Barta bounds for the 7gφ level of CH⁶⁺ at R = 2.5

An electron in ℝ³ has H = −½Δ − 6/r_A − 1/r_B in atomic units, with A and B fixed 2.5 apart. With ξ = (r_A+r_B)/2.5 and η = (r_B−r_A)/2.5, 7gφ is ρ³e^(3iφ)f(ξ)g(η), in cylindrical ρ and φ, where f has 2 nodes and g has one node. We enclose its energy E without any integral.

Bounds are rounded outwards (lower ones down, upper ones up). Gaps come from the printed bounds.

For E = −(8/25)p², 2r_Ar_B(H−E) acts on fg as the sum of
X = −(ξ²−1)∂² − 8ξ∂ + p²(ξ²−1) − 17.5ξ and Y = −(1−η²)∂² + 8η∂ + p²(1−η²) − 12.5η.
X's third eigenvalue α and Y's second β grow with p and cancel at 7gφ, so α + β ≥ 0 at some p proves E ≥ −(8/25)p². Barta's inequality, applied between the nodes, keeps them within the ranges of Xf/f and Yg/g for trial functions with the right numbers of nodes. These ratios have poles unless Xf and Yg vanish at the nodes.

From below, take p = 1.242, t = (ξ−1)/(ξ+1) in [0,1), and f = (ξ+1)^(3.046) e^(−1.242ξ)h(t). Then Xf/f has the term (2.484×7.046 − 17.5)ξ ≥ 0.002264, and the rest is −19.7503 − 18.4161t − [t(1−t)²h″ + (4 − 0.876t − 8.092t²)h′]/h. Put h = (t−0.5345)(t−0.7112)exp(∫v dt) with v ≈ 0.4435 − 0.0951t, which makes Xf vanish at 0.5345 and 0.7112. That makes the rest
−8.4164 − 1.0644t + 1.4951t² − 0.6687t³ + 0.1025t⁴ − 0.0090t⁵,
whose turning and end values are −8.4164 at t = 0, −8.6525 at 0.52 and −8.5609 at 1. Adding the ξ term's 0.002264, α ≥ −8.651.
Put g = (η−0.287)exp(∫v dη) with v = ℓ + (η−0.287)(−0.002), where ℓ ≈ 1.2510 has the least degree that makes Yg vanish at 0.287. Then Yg/g = 1.5426 − 12.5η − 1.5426η² − (1−η²)(1.5646 − 0.0050η + (4×10⁻⁶)η²) + 8η(1.2516 − 0.002η) − (−8.7221 − 2.5021η + 0.004η²), the last bracket coming from differentiating the factor (η−0.287). That is
8.7001 + 0.0201η + 0.0020η² − 0.0050η³ + (4×10⁻⁶)η⁴,
which runs from 8.6870 at η = −1 to 8.7172 at 1. So β ≥ 8.687, α + β ≥ 0.036, and E ≥ −(8/25)(1.242)² ≥ −0.4937. Here and below, coefficients are shown rounded, but each step and value uses the exact ones.

From above, take p = 1.2401, and f = (ξ+1)^(3.0558) e^(−1.2401ξ)h(t). Then Xf/f has the term (2.4802×7.0558 − 17.5)ξ ≤ −0.00020484, and the rest is −19.8022 − 18.5053t − [t(1−t)²h″ + (4 − 0.8488t − 8.1116t²)h′]/h. Put h = (t−0.53564)(t−0.71185)exp(∫v dt) with v ≈ 0.4991 − 0.1811t, which makes Xf vanish at 0.53564 and 0.71185. That makes the rest
−8.7118 − 0.3465t + 1.2185t² − 1.2068t³ + 0.2463t⁴ − 0.0328t⁵,
whose turning and end values are −8.7118 at t = 0, −8.7416 at 0.20, −8.7123 at 0.60 and −8.8330 at 1. Adding the ξ term's −0.00020484, α ≤ −8.711.
Put g = (η−0.2866)exp(∫v dη) with v = ℓ + (η−0.2866)(−0.0024), where ℓ ≈ 1.2490 has the least degree that makes Yg vanish at 0.2866. Then Yg/g = 1.5378 − 12.5η − 1.5378η² − (1−η²)(1.5593 − 0.0060η + (6×10⁻⁶)η²) + 8η(1.2497 − 0.0024η) − (−8.7207 − 2.4980η + 0.0048η²)
= 8.6993 + 0.0014η − 0.0026η² − 0.0060η³ + (6×10⁻⁶)η⁴,
whose turning and end values are 8.7013 at η = −1, 8.6987 at −0.46, 8.6994 at 0.17 and 8.6921 at 1. So β ≤ 8.702, α + β ≤ −0.009, and E ≤ −(8/25)(1.2401)² ≤ −0.49211.

At p = 1.242, α's floor −8.651 becomes −11.02 with the node 0.5345 at 0.5245, −23.79 with the node 0.5345 at 0.5445, −35.08 with the node 0.7112 at 0.7012 and −13.67 with the node 0.7112 at 0.7212. At p = 1.242, β's floor 8.687 becomes 6.00 with the node 0.287 at 0.237, 6.29 with the node 0.287 at 0.337 and 8.694 without the coefficient −0.002. A floor can rise here because the certificate's numbers were rounded. Without (ξ+1)^(3.046), Xf/f would fall like −7.564ξ and give no bound.

Tuning p, the nodes and the polynomials in the two exponents, of the listed degrees in t and η, gives these bounds on E. It starts from a fit to the finite-difference results below. The slack is how far the floors lie under α and β at the true p.
degrees | lower | upper | gap/(−E) | slack under α, β | time
2, 1 | −0.49271 | −0.49205 | 0.13% | 0.009, 0.005 | 70 ms
2, 2 | −0.49265 | −0.49228 | 0.075% | 0.009, 0.0006 | 60 ms
3, 3 | −0.492522 | −0.492486 | 0.0073% | 0.0003, 3×10⁻⁵ | 70 ms
3, 4 | −0.492522 | −0.492488 | 0.0069% | 0.0003, 4×10⁻⁶ | 60 ms
4, 5 | −0.4925183 | −0.4925168 | 0.00030% | 5×10⁻⁵, <10⁻⁶ | 90 ms

Finite differences, uncertified, give E ≈ −0.492518 and α = −β ≈ −8.699, with f vanishing at t ≈ 0.535 and 0.712 and g vanishing at η ≈ 0.287.